Certifying the spin gap of a C₁₂H₈ dianion with two squares and one pentagon in the Hubbard model

The neutral parent is C₁₂H₈, with the SMILES C=C1C=C2C(=C1)C1=C2C(=C)C1=C. Its 12 carbons, numbered in that order, have one π orbital each, and the 14 bonds are 1–2–3–4–5–6, 7–8–9–10, 11–12, 2–6, 4–8, 5–7, 7–11 and 9–11. The Hamiltonian is H = −t Σ hᵢⱼ + U Σ nᵢ↑nᵢ↓, where hᵢⱼ = Σσ (c†ᵢσ cⱼσ + h.c.) hops along a bond. Here t = 1 and U = 2, so energies are in units of t.

For 14 π electrons in this finite lattice model, E(S) is the lowest energy with total spin S. Which spin lies lowest, and by how much?

Bounds are rounded outwards (lower ones down, upper ones up). Gaps and ratios come from the rounded numbers.

The Hückel levels are −2.6698, −1.9576, −1.2309, −1, −0.6180, −0.2637, 0.3535, 0.3820, 0.8855, 1.6180, 1.8831 and 2.6180, so 14 free electrons close a shell below a gap of 0.0285. Atom by atom, the frontier orbitals are (0.61, −0.22, −0.27, 0.31, 0.31, −0.27, −0.15, −0.15, −0.10, 0.29, −0.10, 0.29) at 0.3535 and (0, 0, 0.36, −0.14, 0.14, −0.36, 0.45, −0.45, −0.14, 0.36, 0.14, −0.36) at 0.3820. The table has the first four of the six possible spins.

S | multiplets | free electrons | E(S) ≤ (Lanczos vector)
0 | 169,884 | −14.77 | −7.387
1 | 283,140 | −14.74 | −7.483
2 | 141,570 | −13.60 | −6.804
3 | 30,030 | −11.36 | −5.243

The trial states suggest Δ = E(0) − E(1) ≈ 0.096, but a positive lower bound on Δ needs a lower bound on E(0) above −7.483. We minimize ⟨H⟩ over moments for which ⟨A†B⟩ is a positive semidefinite matrix, and verify the dual solution in interval arithmetic. The sector enters as ⟨A†Z⟩ = 0 for Z = Σnᵢ − 14 and the total Sᶻ − S and S⁺, which annihilate a multiplet's top state. Moments are averaged over the symmetry (3↔6, 4↔5, 7↔8, 9↔11, 10↔12). Rung 0 draws A and B from 1, cᵢσ, nᵢ, nᵢ↑nᵢ↓, cᵢ↑cᵢ↓ and the spins Sᵢ, and each later rung adds a family, all together with adjoints, spin-rotated images and i ↔ j.

rung | added | moments | seconds | E(0) ≥ | E(1) ≥ | Δ ≥ | Δ ≤
0 | – | 261 and 474 | 0.7 | −10.774 | −10.745 | −3.291 | 3.358
1 | nᵢ↓cᵢ↑ on the 12 atoms | 364 and 680 | 1 | −8.286 | −8.083 | −0.803 | 0.696
2 | Sᶻᵢcⱼ↑ + S⁻ᵢcⱼ↓ on the 14 bonds | 820 and 1626 | 6.3 | −7.874 | −7.769 | −0.391 | 0.382
3 | c†ⱼ↓cᵢ↑cᵢ↓ on the 14 bonds | 1544 and 3123 | 29 | −7.850 | −7.741 | −0.367 | 0.354
4 | c†ᵢσ cⱼσ′ and cᵢσ cⱼσ′ on the 14 bonds | 2003 and 4354 | 55 | −7.809 | −7.698 | −0.326 | 0.311

No rung proves Δ > 0: the last leaves 0.422 between the bounds on E(0), which is 4.4 times the expected gap. The differences of each rung's two lower bounds, −0.203, −0.105, −0.109 and −0.111 from rung 1 on, are only estimates, and rungs 1, 2, 3 and 4 have the sign opposite to the trial states'.

Fixing Sᶻ = 0 alone could never prove this order, since the triplet has such a component too. At rung 2 the bound with no condition on the spin is −7.874, against −7.874 for S = 0.

Some uncertified moments at rung 4, beside the symmetry-averaged trial states', are:

moment | S = 0, optimum | S = 0, trial | S = 1, optimum | S = 1, trial
⟨Sᶻ₁⟩ | 0.000 | 0.000 | 0.269 | 0.287
⟨Sᶻ₂⟩ | 0.000 | 0.000 | −0.011 | −0.025
⟨Sᶻ₃⟩ | 0.000 | 0.000 | 0.101 | 0.121
⟨Sᶻ₄⟩ | 0.000 | 0.000 | 0.035 | 0.030
⟨Sᶻ₇⟩ | 0.000 | 0.000 | 0.098 | 0.109
⟨Sᶻ₉⟩ | 0.000 | 0.000 | 0.002 | −0.014
⟨Sᶻ₁₀⟩ | 0.000 | 0.000 | 0.135 | 0.123
⟨h₁₂⟩ | 1.146 | 0.976 | 1.108 | 1.124
⟨h₂₃⟩ | 1.005 | 1.048 | 1.014 | 1.003
⟨h₃₄⟩ | 1.159 | 1.216 | 1.162 | 1.186
⟨h₄₅⟩ | 0.858 | 0.907 | 0.871 | 0.884
⟨h₄₈⟩ | 0.854 | 0.728 | 0.832 | 0.798
⟨h₇₈⟩ | 0.730 | 0.806 | 0.751 | 0.776
⟨h₇,₁₁⟩ | 0.949 | 0.927 | 0.929 | 0.938
⟨h₉,₁₀⟩ | 1.350 | 1.430 | 1.327 | 1.409
electrons per orbital at −0.2637 | 1.892 | 1.853 | 1.819 | 1.908
electrons per orbital at 0.3535 | 0.990 | 1.074 | 1.028 | 1.040
electrons per orbital at 0.3820 | 1.032 | 1.024 | 1.008 | 1.017
electrons per orbital at 0.8855 | 0.142 | 0.117 | 0.218 | 0.108

For other values of U the first rungs give these lower bounds on Δ.

U | E(1) ≤ | E(0) ≤ | difference | rung 1 | rung 2
1 | −10.937 | −10.865 | 0.072 | −0.393 | −0.197
4 | −1.444 | −1.351 | 0.093 | −1.491 | −0.711
8 | 8.591 | 8.655 | 0.064 | −2.201 | −1.020
16 | 25.972 | 26.005 | 0.033 | −2.617 | −1.182